Two-electron density-matrix bounds for the phenoxyl radical (C₆H₅O), (11e, 11o)

The model geometry is planar C2v, with these bond lengths in Å: C1–O 1.24; C1–C2, C1–C6 1.45; C2–C3, C5–C6 1.37; C3–C4, C4–C5 1.40; C2–H1, C6–H5 1.08; C3–H2, C5–H4 1.08; C4–H3 1.08. Angles: C6–C1–C2 116°, C3–C2–C1 121°, H1–C2–C1 117°, H2–C3–C2 120°. H is the Coulomb Hamiltonian of 11 electrons in the 11 natural orbitals of a ²B₁ CASSCF/6-31G solution, with 19 inner orbitals (12 a₁, 7 b₂) kept full. This finite model is defined by its integrals in double precision, and its lower bounds say nothing about the continuum.

Orbitals (C2v labels; main atomic weights):
1 (a₁): σ(C3–C4, C4–C5); C3/C5 2p 40%, C4 2s 27%, C4 2p 21%
2 (b₂): σ(C3–C4, C4–C5); C4 2p 49%, C3/C5 2p 37%
3 (b₁): π(C–O, C–C); C3/C5 2p 33%, C2/C6 2p 26%, C4 2p 17%
4 (b₁): π(C1–O); O 2p 36%, C1 2p 28%, C4 2p 19%
5 (a₂): π(C2–C3, C5–C6); C3/C5 2p 50%, C2/C6 2p 50%
6 (b₁): nonbonding π; C2/C6 2p 39%, O 2p 36%
7 (a₂): π*(C2–C3, C5–C6); C2/C6 2p 50%, C3/C5 2p 50%
8 (b₁): π*(C–O, C–C); C1 2p 37%, C4 2p 23%, O 2p 19%
9 (b₁): π*(C–C); C3/C5 2p 34%, C2/C6 2p 28%, C4 2p 18%
10 (a₁): σ*(C3–C4, C4–C5); C4 2s 38%, C3/C5 2p 28%, C3/C5 2s 19%
11 (b₂): σ*(C3–C4, C4–C5); C4 2p 46%, C3/C5 2p 29%

The determinant Φ with occupations |22222100000⟩ and unpaired spins up lies at −304.8095 hartree. E is H's lowest doublet eigenvalue, in millihartree (mEh) from there, and −E will be called the correlation energy. How closely does each positivity condition bound E, and what does it forbid?

Energy bounds are rounded outwards (lower ones down, upper ones up). The gaps and percentages that follow come from the printed numbers, and are rounded down where marked ≥.

⟨H⟩ is linear in the one- and two-electron density matrices (the moments), so its minimum under conditions that every state obeys is a lower bound, here certified in interval arithmetic. The minimizing moments are called the optimum. With annihilators a, occupations n = a†a and their total N, ⟨B†B⟩ ≥ 0 for any linear combination B of monomials aa (D), a†a† (Q) or a†a (G). For aaa (T1) or a†aa (T2), the three-electron terms cancel in ⟨B†B + BB†⟩ ≥ 0. With S_z = S = 1/2, the sum rules are ⟨X(N↑ − 6)⟩ = ⟨X(N↓ − 5)⟩ = ⟨XS₊⟩ = 0 for X = 1 or a†a. They fix 15 ↑↑, 30 ↑↓ and 10 ↓↓ electron pairs, and 10, 30 and 15 hole pairs. The 2,781 distinct moments fill blocks of these sizes.
operators | A₁ | A₂ | B₁ | B₂
D, Q, ΔS_z = 0 | 37 | 28 | 28 | 28
D, Q, ΔS_z = ±1 | 13 | 14 | 14 | 14
G, ΔS_z = 0 | 74 | 56 | 56 | 56
G, ΔS_z = ±1 | 37 | 28 | 28 | 28
T1, ΔS_z = ±1/2 | 152 | 152 | 149 | 152
T1, ΔS_z = ±3/2 | 44 | 44 | 33 | 44
T2, ΔS_z = ±1/2 | 478 | 478 | 502 | 478
T2, ΔS_z = ±3/2 | 152 | 152 | 149 | 152

H couples Φ by V = 113 mEh to a function with occupations |22212101000⟩ that lies Δ = 550 above it, so those two alone reach about Δ/2 − √(V² + Δ²/4) = −22. Full CI (26,256 ²B₁ functions) gives a state Ψ with the leading weights |22222100000⟩ 0.810, |22212101000⟩ 0.039, |22221110000⟩ 0.028, |22220120000⟩ 0.019, |22202102000⟩ 0.011, |22121110100⟩ 0.0092 and occupations 1.984, 1.979, 1.948, 1.894, 1.884, 1.005, 0.116, 0.106, 0.047, 0.020, 0.017. Ψ proves E ≤ −163.268 and is numerically exact, so a lower bound's gap to that is its own slack. Among cheaper upper bounds, CISD (268 functions) gives −144.4, CISDT (1,880 functions) gives −154.8 and CISDTQ (6,934 functions) gives −162.41, with excitations counted by orbital occupations.

In the ladder, Pauli caps each spin orbital at one electron. An eigenvalue is the least value of a condition's mean square over B with coefficients of norm 1, and the last column has those below −10⁻⁵ of the next two conditions, at each optimum.
conditions | E ≥ | gap | gap over −E | seconds | eigenvalues
D | −8257 | 8093.732 | 4957% | 5.6 | Q −4.5, G −25
D+Pauli | −5865 | 5701.732 | 3492% | 6.5 | Q −1.0, G −8.0
DQ | −2626 | 2462.732 | 1508% | 6.7 | G −3.9, T1 −0.50
DG | −198.2 | 34.932 | 21% | 7.2 | Q −0.040, T1 −0.040
DQG | −190.8 | 27.532 | 17% | 7.2 | T1 −0.018, T2 −0.026
DQG+T1 | −174.47 | 11.202 | 6.9% | 16 | T2 −0.0063
DQG+T2 | −164.578 | 1.310 | 0.80% | 115 | T1 −0.00005
DQG+T1+T2 | −164.575 | 1.307 | 0.80% | 126 | –

D alone lets orbital 1 [σ(C3–C4, C4–C5)] hold 5.18 electrons, and Pauli closes 30% of the D gap.

The D+Pauli optimum violates Q, for example on orbitals 1, 2 [σ(C3–C4, C4–C5)]. For B = a†₁↑a†₂↑, B†B = (1−n₁↑)(1−n₂↑) = 1 − n₁↑ − n₂↑ + n₁↑n₂↑ has the rounded mean 0.000 in Ψ, but −0.975 in that optimum. In all, Q closes 57% of the D+Pauli gap. Imposing this inequality alone gives E ≥ −5814, or 1.6% of the gain from Q. All of Q on these 2 orbitals gives E ≥ −4984, or 27% of that gain.

The DQ optimum violates G, for example on orbitals 2 [σ(C3–C4, C4–C5)] and 7 [π*(C2–C3, C5–C6)]. For B = a†₇↑a₂↑, B†B = n₂↑(1−n₇↑) = n₂↑ − n₂↑n₇↑ has the mean 0.919 in Ψ, but −0.770 in that optimum. In all, G closes 99% of the DQ gap. Imposing this inequality alone gains next to nothing. All of G on these 2 orbitals gains next to nothing.

The DG optimum violates Q, for example on orbitals 4 [π(C1–O)], 5 [π(C2–C3, C5–C6)], 7 [π*(C2–C3, C5–C6)] and 8 [π*(C–O, C–C)]. Take B₁ = a†₄↑a†₈↑ and B₂ = a†₅↑a†₇↑.
rounded mean of | Ψ | DG
B₁†B₁ = (1−n₄↑)(1−n₈↑) = 1 − n₄↑ − n₈↑ + n₄↑n₈↑ | 0.010 | 0.004
B₂†B₂ = (1−n₅↑)(1−n₇↑) = 1 − n₅↑ − n₇↑ + n₅↑n₇↑ | 0.010 | 0.000
B₁†B₂ = a₈↑a₄↑a†₅↑a†₇↑ = a†₅↑a†₇↑a₈↑a₄↑ | 0.003 | 0.011
In the last column B₂ has a mean square of about zero, which by Cauchy–Schwarz leaves no room for such a cross term. For B = B₁ − B₂, ⟨B†B⟩ = 0.004 + 0.000 − 2×0.011 = −0.018, against 0.014 in Ψ. In all, Q closes 21% of the DG gap. Imposing this 2×2 block alone gives E ≥ −198.0, or 2.7% of the gain from Q. All of Q on these 4 orbitals gives E ≥ −198.0, or 2.7% of that gain.

The DQG optimum violates T1, for example on orbitals 3 [π(C–O, C–C)], 5 [π(C2–C3, C5–C6)] and 7 [π*(C2–C3, C5–C6)]. For B = a₇↓a₅↓a₃↓ (braces are anticommutators), {B†, B} = n₃↓n₅↓n₇↓ + (1−n₃↓)(1−n₅↓)(1−n₇↓) = 1 − n₃↓ − n₅↓ − n₇↓ + n₃↓n₅↓ + n₃↓n₇↓ + n₅↓n₇↓ has the mean 0.004 in Ψ, but −0.003 in that optimum. In all, T1 closes 59% of the DQG gap. Imposing this inequality alone gains next to nothing. All of T1 on these 3 orbitals gains next to nothing.

The DQG optimum violates T2, for example on orbitals 5 [π(C2–C3, C5–C6)], 7 [π*(C2–C3, C5–C6)] and 8 [π*(C–O, C–C)]. Take B₁ = a†₈↑a₅↓a₅↑ and B₂ = a†₈↑a₇↑a₅↓.
rounded mean of | Ψ | DQG
{B₁†, B₁} = n₅↑n₅↓(1−n₈↑) + (1−n₅↑)(1−n₅↓)n₈↑ = n₈↑ + n₅↑n₅↓ − n₅↑n₈↑ − n₅↓n₈↑ | 0.8559 | 0.8574
{B₂†, B₂} = n₅↓n₇↑(1−n₈↑) + (1−n₅↓)(1−n₇↑)n₈↑ | 0.0162 | 0.0016
{B₁†, B₂} = −[n₅↓(1−n₈↑) − (1−n₅↓)n₈↑]a†₅↑a₇↑ = −(n₅↓ − n₈↑)a†₅↑a₇↑ | −0.0655 | −0.0569
In the last column the cross term's size exceeds the Cauchy–Schwarz limit √(0.8574×0.0016) = 0.0370. For B = B₁ + 11B₂, ⟨B†B + BB†⟩ = 0.8574 + 121×0.0016 − 22×0.0569 = −0.2008, against 1.3751 in Ψ. In all, T2 closes 95% of the DQG gap. Imposing this 2×2 block alone gains next to nothing. All of T2 on these 3 orbitals gains next to nothing.

The DQG+T1 optimum violates T2, for example on orbitals 1, 2 [σ(C3–C4, C4–C5)], 5 [π(C2–C3, C5–C6)], 7 [π*(C2–C3, C5–C6)], 9 [π*(C–C)] and 10, 11 [σ*(C3–C4, C4–C5)]. Take B₁ = a†₇↑a₁₁↓a₅↓, B₂ = a†₉↑a₁₀↓a₅↓, B₃ = a†₁₀↑a₁₁↓a₁↓ and B₄ = a†₁₀↑a₁₀↓a₂↓, with {B₁†, B₄} = {B₂†, B₃} = 0.
rounded mean of | Ψ | DQG+T1
{B₁†, B₁} = n₅↓(1−n₇↑)n₁₁↓ + (1−n₅↓)n₇↑(1−n₁₁↓) = n₇↑ − n₅↓n₇↑ + n₅↓n₁₁↓ − n₇↑n₁₁↓ | 0.059778 | 0.062053
{B₂†, B₂} = n₅↓(1−n₉↑)n₁₀↓ + (1−n₅↓)n₉↑(1−n₁₀↓) | 0.014255 | 0.015469
{B₃†, B₃} = n₁↓(1−n₁₀↑)n₁₁↓ + (1−n₁↓)n₁₀↑(1−n₁₁↓) | 0.008489 | 0.010879
{B₄†, B₄} = n₂↓(1−n₁₀↑)n₁₀↓ + (1−n₂↓)n₁₀↑(1−n₁₀↓) | 0.005010 | 0.003880
{B₁†, B₂} = −[n₅↓ + (1−n₅↓)]a†₉↑a†₁₁↓a₁₀↓a₇↑ = −a†₉↑a†₁₁↓a₁₀↓a₇↑ | 0.000835 | 0.000381
{B₁†, B₃} = −[n₁₁↓ + (1−n₁₁↓)]a†₅↓a†₁₀↑a₇↑a₁↓ = −a†₅↓a†₁₀↑a₇↑a₁↓ | 0.005868 | 0.006475
{B₂†, B₄} = −[n₁₀↓ + (1−n₁₀↓)]a†₅↓a†₁₀↑a₉↑a₂↓ = −a†₅↓a†₁₀↑a₉↑a₂↓ | 0.000904 | 0.002077
{B₃†, B₄} = [(1−n₁₀↑) + n₁₀↑]a†₁↓a†₁₁↓a₁₀↓a₂↓ = a†₁↓a†₁₁↓a₁₀↓a₂↓ | 0.005546 | 0.006076
For B = B₁ − 2B₂ − 9B₃ + 15B₄, the last column gives ⟨B†B + BB†⟩ = 0.062053 + 4×0.015469 + 81×0.010879 + 225×0.003880 − 4×0.000381 − 18×0.006475 − 60×0.002077 − 270×0.006076 = −0.005086, against 0.271033 in Ψ. In all, T2 closes 88% of the DQG+T1 gap. Imposing this 4×4 block alone gains next to nothing. All of T2 on these 7 orbitals gives E ≥ −174.39, or 0.8% of the gain from T2.

The optima's moments, here and above, are uncertified. In this selection, n with no arrow counts both spins, and S is an orbital's spin.
rounded mean of | Ψ | DQG+T1+T2 | DQG+T1 | DQG | DQ
n₁ | 1.984 | 1.984 | 1.982 | 1.979 | 1.059
n₂ | 1.979 | 1.978 | 1.972 | 1.974 | 1.057
n₃ | 1.948 | 1.947 | 1.948 | 1.941 | 1.024
n₄ | 1.894 | 1.893 | 1.888 | 1.887 | 1.015
n₅ | 1.884 | 1.881 | 1.872 | 1.859 | 1.000
n₆ | 1.005 | 1.005 | 1.010 | 1.012 | 1.003
n₇ | 0.116 | 0.118 | 0.129 | 0.135 | 1.000
n₈ | 0.106 | 0.108 | 0.113 | 0.114 | 0.985
n₉ | 0.047 | 0.048 | 0.046 | 0.053 | 0.972
n₁₀ | 0.020 | 0.020 | 0.021 | 0.024 | 0.941
n₁₁ | 0.017 | 0.017 | 0.019 | 0.022 | 0.943
a†₇↑a†₇↓a₅↓a₅↑ | −0.140 | −0.141 | −0.141 | −0.145 | 0.219
a†₈↑a†₈↓a₄↓a₄↑ | −0.106 | −0.106 | −0.107 | −0.107 | −0.301
a†₁₁↑a†₁₁↓a₂↓a₂↑ | −0.051 | −0.052 | −0.060 | −0.064 | −0.002
S₄·S₆ | −0.021 | −0.021 | −0.024 | −0.025 | 0.022
S₆·S₈ | −0.020 | −0.021 | −0.023 | −0.026 | 0.091

So −164.575 ≤ E ≤ −163.268. CISD provably holds at least 144.4/190.8 ≥ 75.6% of the correlation energy by DQG, and 144.4/164.575 ≥ 87.7% by DQG+T1+T2.